The ground-state spin of spins 1/2 and 1 on a polyhedron of 6 triangles and 6 quadrilaterals

Sites 1, 3, 4, 5, 7…11 have spin s = 1; sites 2, 6 have spin s = 1/2. H = Σ J Sᵢ·Sⱼ over 21 bonds:
J = 1 on the path 1–2–…–11, 1–4, 1–10, 2–11, 3–8, 4–7, 4–8, 4–10, 5–10, 6–9, 8–10, 8–11
Without diagonalizing, which total spin from 0 to 10 has the least energy E(S)? M is the total Sᶻ.

Bounds, including those in the coupled state's steps, are rounded outwards (lower ones down, upper ones up). Differences and the percentage come from the printed bounds.

Lieb–Mattis fails on the loop 1–4–10–1, with its 3 antiferromagnetic bonds. A best collinear state turns 2, 4, 6, 8, 10 down and frustrates 4–8, 4–10, 8–10, for an energy −18 + 2×3 = −12 and |M| = 2.

S(A) sums the spins on the sites A, and a ⊗ b → c gives the sizes of two spins and of their sum. In a coupled state Sᵢ acts as gᵢS(A) (projection theorem), with g = 1 at first. Joining A to B adds the energy K times the product S(A)·S(B), where K = Σ J gᵢgⱼ over the bonds between them:
  Align S(1,5,9,11) to 4: g = 1/4.
  Align S(4,6,8) to 5/2: g = 1/5 for s = 1/2 and 2/5 for s = 1, inner bonds 1×1 = 1.
  S(1,5,9,11) with S₁₀, 4 ⊗ 1 → 3: product (12 − 20 − 2)/2 = −5, K = 4×1×(1/4) = 1, energy −5; g scales by (20 − 5)/12 = 5/4 and −1/4.
  S(1,5,9,10,11) with S₃, 3 ⊗ 1 → 4: product (20 − 12 − 2)/2 = 3, K = 0, energy 0; g scales by (12 + 3)/20 = 3/4 and 1/4.
  S(1,3,5,9,10,11) with S₂, 4 ⊗ 1/2 → 7/2: product (15.75 − 20 − 0.75)/2 = −2.5, K = 2×1×(15/64) + 1×(1/4) = 23/32, energy −115/64; g scales by (20 − 2.5)/15.75 = 10/9 and −1/9.
  S(1,2,3,5,9,10,11) with S₇, 7/2 ⊗ 1 → 9/2: product (24.75 − 15.75 − 2)/2 = 3.5, K = 0, energy 0; g scales by (15.75 + 3.5)/24.75 = 7/9 and 2/9.
  S(1,2,3,5,7,9,10,11) with S(4,6,8), 9/2 ⊗ 5/2 → 2: product (6 − 24.75 − 8.75)/2 = −13.75, K = 4×1×(175/864)×(2/5) + 2×1×(35/162)×(2/5) + 2×1×(1/5)×(175/864) + 2×1×(2/9)×(2/5) + 1×(1/5)×(2/9) + 2×1×(−35/216)×(2/5) = 869/1296, energy < −9.2197.
So min E ≤ 1 − 5 − 115/64 − 9.2197 < −15.016, with S = 2. A matrix-product state certifies E(2) ≤ −16.025. Any sector with a lower bound above that is out.

Split H − 4.2M into solvable pieces and their symmetry images, whose minima add up to a lower bound. M′ is a piece's own M:
  0.6 S₁·S₂ − 0.9M′ is least at 1 ⊗ 1/2 → 1/2: 0.6×(−1) − 0.9×(1/2) = −1.05; likewise S₂·S₃, S₂·S₁₁, S₅·S₆, S₆·S₇ and S₆·S₉
  0.1 S₄·S(1,3,5) − 0.3M′ is least at 1 ⊗ 3 → 2: 0.1×(−4) − 0.3×2 = −1 [12 images]
  0.25 S(1,4,10)² − 0.5M′ is least at spin 0: 0.25×0 − 0.5×0 = 0; likewise S(3,4,8)², S(4,5,10)², S(4,7,8)², S(8,9,10)² and S(8,10,11)²
  0.2 S(1,3)·S(2,4) − 0.5M′ is least at 2 ⊗ 3/2 → 3/2: 0.2×(−3) − 0.5×(3/2) = −1.35 [6 images]
Bonds in several pieces get their full J: 0.6 + 2×0.2 = 1 on 1–2; 0.5 + 0.2 + 3×0.1 = 1 on 1–4; 2×0.5 = 1 on 4–8 (and bonds equivalent by symmetry). The pieces' fields total 0.9 + 3×0.5 + 6×0.3 = 4.2 on 1, 3, 5, 7, 9, 11; 3×0.9 + 3×0.5 = 4.2 on 2, 6; 6×0.5 + 4×0.3 = 4.2 on 4, 8, 10. Subtract the squares' s(s+1) terms, 9. The sum is −6×1.05 − 12×1 − 6×1.35 − 9 = −35.4, so at M = S, E(S) ≥ −35.4 + 4.2S. That reaches −16.025 at S ≈ 4.61, and excludes S ≥ 5.

A moment bound minimizes ⟨H⟩ requiring only ⟨O†O⟩ ≥ 0 for spin polynomials O of a given degree (at degree 3, scalars and vectors on connected sites), and that S² acts as S(S+1) in the moments used. Optimality adds two facts about a sector's lowest state: ⟨[H, Sᵢ·Sⱼ×Sₖ]⟩ = 0, and ⟨[O, [H, O]]⟩ ≥ 0 for O = Σ c Sᵢ·Sⱼ. Certified bounds on E(S) (costs are for S = 2), with a dash where one wasn't run:
S | multiplets | degree 1 (10 moments, <0.1 s) ≥ | degree 2 (165, 0.2 s) ≥ | + optimality (165, 0.3 s) ≥ | + degree 3 (1023, 3 s) ≥ | trial ≤
0 | 835 | −19.106 | −13.272 | – | – | –
1 | 2188 | −22.459 | −14.572 | −14.514 | −14.329 | −14.100
2 | 2775 | −25.183 | −16.154 | −16.126 | −16.037 | −16.025
3 | 2562 | −24.248 | −14.796 | −14.716 | −14.445 | −14.363
4 | 1866 | −21.948 | −12.408 | – | – | –
The spins not listed are already excluded.

Degree 1 removes none; degree 2 removes S = 0, 1, 3 and 4. E(2) is enclosed to 0.012 (0.075% of 16.025). So the ground state has S = 2, as the collinear state suggests. The lowest level of another spin lies between −14.445 + 16.025 = 1.58 and −14.363 + 16.037 = 1.674 higher.

Uncertified mean ⟨Sᶻᵢ⟩ at M = S = 2 in the last relaxation (trial state in brackets): 0.74 (0.74) on {1,3,5,7,9,11}, −0.31 (−0.31) on {2,6}, −0.60 (−0.60) on {4,8,10}. Over all sites they add up to M, apart from rounding.